Free energy of the Ising ferromagnet on the edge-decorated cubic lattice with two types of bond

The infinite edge-decorated cubic lattice has sites A, B, C and D in each cell (x,y,z). With a bare letter meaning cell 0, the bonds of type 1 are the translates of A–C, A–C(0,0,−1), B–C and B–C(−1,0,0); those of type 2 are the translates of C–D and C–D(0,−1,0). Each site has a spin + or −, and δᵢⱼ is 1 for equal spins and 0 otherwise. The Boltzmann weight has a factor 2^δᵢⱼ for each bond of type 1 and 8^δᵢⱼ for each bond of type 2. Up to a shift of the energy's zero, that is H = −ΣJσᵢσⱼ with βJ₁ = 0.347 and βJ₂ = 1.040. Z sums these weights on a box of N sites with free boundaries. Bound p = lim (ln Z)/N, which is −βf per site.

Bounds are rounded outwards (lower ones down, upper ones up), and the gaps between them come from the printed numbers.

Give the states +, − independent probabilities (1/5, 4/5) on A and B; (1/171, 170/171) on C; (1/51, 50/51) on D. By Gibbs–Bogoliubov, p is at least any state's entropy plus its mean log weight, here 0.28330 + 0.79649 ln 2 + 0.48739 ln 8, so p ≥ 1.8488.

Order the sites by z, then y, then x, then letter, and write the weight as a product of one factor W per site, which depends on that site and on a few earlier ones, its shield. Summing over the last site turns its W into a number R(shield), and so on backwards, so each site multiplies Z by between min R and max R. Moving a positive factor from some sites in one W to their translates in another leaves p unchanged, and can make R more even. Each site is numbered 0, and its shield 1, 2, … is the first k of its list, but always includes those before the semicolon, with which it interacts.
A: C(0,0,−1); D(0,−1,0), C(−1,0,0), D(1,−1,0), C(0,1,−1), C(1,0,−1), D(−1,0,0), D(2,−1,0), C(0,2,−1), C(1,1,−1)
B: C(−1,0,0); D(0,−1,0), A, D(1,−1,0), C(0,1,−1), C(1,0,−1), D(−1,0,0), D(2,−1,0), C(0,2,−1), C(1,1,−1)
C: B, A, D(0,−1,0); D(1,−1,0), C(0,1,−1), C(1,0,−1), D(−1,0,0), D(2,−1,0), C(0,2,−1), C(1,1,−1)
D: C; C(0,1,−1), D(−1,0,0), C(0,2,−1), C(1,1,−1), C(−1,1,−1), D(1,−1,0), D(−2,0,0), C(0,3,−1), C(1,2,−1)
Shield states are listed up to reversing all spins.

With nothing moved, only the sites that interact with site 0 matter.
A: W = 2^δ₀₁, and R = 2 + 1 = 3 always.
B: W = 2^δ₀₁, and R = 2 + 1 = 3 always.
C: W = 2^(δ₀₁ + δ₀₂) · 8^δ₀₃, so R(+++) = 32 + 1 = 33, R(++−) = 4 + 8 = 12, R(+−+) = R(+−−) = 16 + 2 = 18.
D: W = 8^δ₀₁, and R = 8 + 1 = 9 always.
Hence 3 × 3 × 12 × 9 ≤ e^(4p) ≤ 3 × 3 × 33 × 9, and 1.719 ≤ p ≤ 1.973.

At k = 2, move factors from 1,2 of A to 2,0 of D; 2,3 of C to 0,2 of A and 1,3 of C to 0,2 of B.
A: W = 2^δ₀₁ · (6/7)^δ₁₂ · (5/3)^δ₀₂, so R(++) = 20/7 + 6/7 = 26/7, R(+−) = 2 + 5/3 = 11/3.
B: W = 2^δ₀₁ · (5/3)^δ₀₂, so R(++) = 10/3 + 1 = 13/3, R(+−) = 2 + 5/3 = 11/3.
C: W = 2^(δ₀₁ + δ₀₂) · 8^δ₀₃ · (3/5)^(δ₁₃ + δ₂₃), so R(+++) = 288/25 + 9/25 = 297/25, R(++−) = 4 + 8 = 12, R(+−+) = R(+−−) = 48/5 + 6/5 = 54/5.
D: W = 8^δ₀₁ · (7/6)^δ₀₂, so R(++) = 28/3 + 1 = 31/3, R(+−) = 8 + 7/6 = 55/6.
Hence 11/3 × 11/3 × 54/5 × 55/6 ≤ e^(4p) ≤ 26/7 × 13/3 × 12 × 31/3, and 1.798 ≤ p ≤ 1.900.

At k = 4, move factors from 1,2 of A to 2,0 of D; 1,2 of B to 0,4 of C; 2,3 of C to 0,2 of A; 1,2 of C to 0,3 of B; 1,3 of C to 0,2 of B and 3,4 of C to 3,0 of D.
A: W = 2^δ₀₁ · (11/13)^δ₁₂ · (5/3)^δ₀₂, and R = 110/39 + 11/13 = 11/3 always.
B: W = 2^δ₀₁ · (13/15)^δ₁₂ · (12/11)^δ₀₃ · (5/3)^δ₀₂, so R(++++) = R(+++−) = 104/33 + 13/15 = 221/55, R(++−+) = R(++−−) = 26/9 + 52/55 = 1898/495, R(+−++) = R(+−+−) = 24/11 + 5/3 = 127/33, R(+−−+) = R(+−−−) = 2 + 20/11 = 42/11.
C: W = 2^(δ₀₁ + δ₀₂) · 8^δ₀₃ · (15/13)^δ₀₄ · (3/5)^(δ₁₃ + δ₂₃) · (11/12)^δ₁₂ · (10/11)^δ₃₄, so R(++++) = 11.08 + 0.30 = 11.38, R(+++−) = 10.56 + 0.38 = 10.94, R(++−+) = 4.23 + 7.33 = 11.56, R(++−−) = 3.333 + 7.692 ≈ 11.03, R(+−++) = R(+−−−) = 10.07 + 1.09 = 11.16, R(+−+−) = R(+−−+) = 9.60 + 1.38 = 10.98.
D: W = 8^δ₀₁ · (13/11)^δ₀₂ · (11/10)^δ₀₃, so R(++++) = R(+++−) = 52/5 + 1 = 57/5, R(++−+) = R(++−−) = 104/11 + 11/10 = 1161/110, R(+−++) = R(+−+−) = 44/5 + 13/11 = 549/55, R(+−−+) = R(+−−−) = 8 + 13/10 = 93/10.
Hence, rounding outwards, 11/3 × 42/11 × 10.94 × 93/10 ≤ e^(4p) ≤ 11/3 × 221/55 × 11.57 × 57/5, and 1.815 ≤ p ≤ 1.894.

Next, arbitrary moved factors are optimized for each side separately, the lower one by a local search. The upper bound is then the Markov entropy decomposition, which replaces the entropy per site by that of a site given its shield. Gaps are relative to Δ = p − 1.5596, the gain over uniformly random states, which is 0.303 at the midpoint of the best bounds.
k | shield states | p ≥ | p ≤ | gap/Δ | time
1 | 7 | 1.852 | 1.973 | 40% | 0.1 s
2 | 10 | 1.856 | 1.898 | 14% | 0.1 s
3 | 16 | 1.858 | 1.889 | 10% | 0.1 s
4 | 32 | 1.858 | 1.883 | 8.3% | 0.2 s
6 | 128 | 1.858 | 1.878 | 6.6% | 0.3 s
8 | 512 | 1.8591 | 1.8689 | 3.2% | 2 s
10 | 2,048 | 1.8591 | 1.8667 | 2.5% | 25 s

The table's best lower bound uses factors that break the symmetry as the product state does. The symmetric ones found give only 1.843. The Bethe approximation, 1.8593, is not excluded by the bounds. At k = 8, the upper bound is 1.973 with nothing moved, no better with one-site factors, 1.8710 with pairs, no better with triples and 1.8689 with four-site factors, as with all factors.

The local distribution that attains the k = 10 upper bound has, uncertified, ⟨δᵢⱼ⟩ = 0.741 on type 1 and ⟨δᵢⱼ⟩ = 0.925 on type 2, against 0.796 and 0.975 in the product state. With the weight 8^(δᵢⱼ) changed to w^(δᵢⱼ), the bounds on p are these.
w | product state ≥ | k = 8 ≥ | k = 8 ≤
3 | 1.388 | 1.4422 | 1.4500
5 | 1.621 | 1.646 | 1.659
6 | 1.708 | 1.726 | 1.739
8 | 1.848 | 1.8591 | 1.8689
10 | 1.958 | 1.9648 | 1.9730
15 | 2.159 | 2.1625 | 2.1671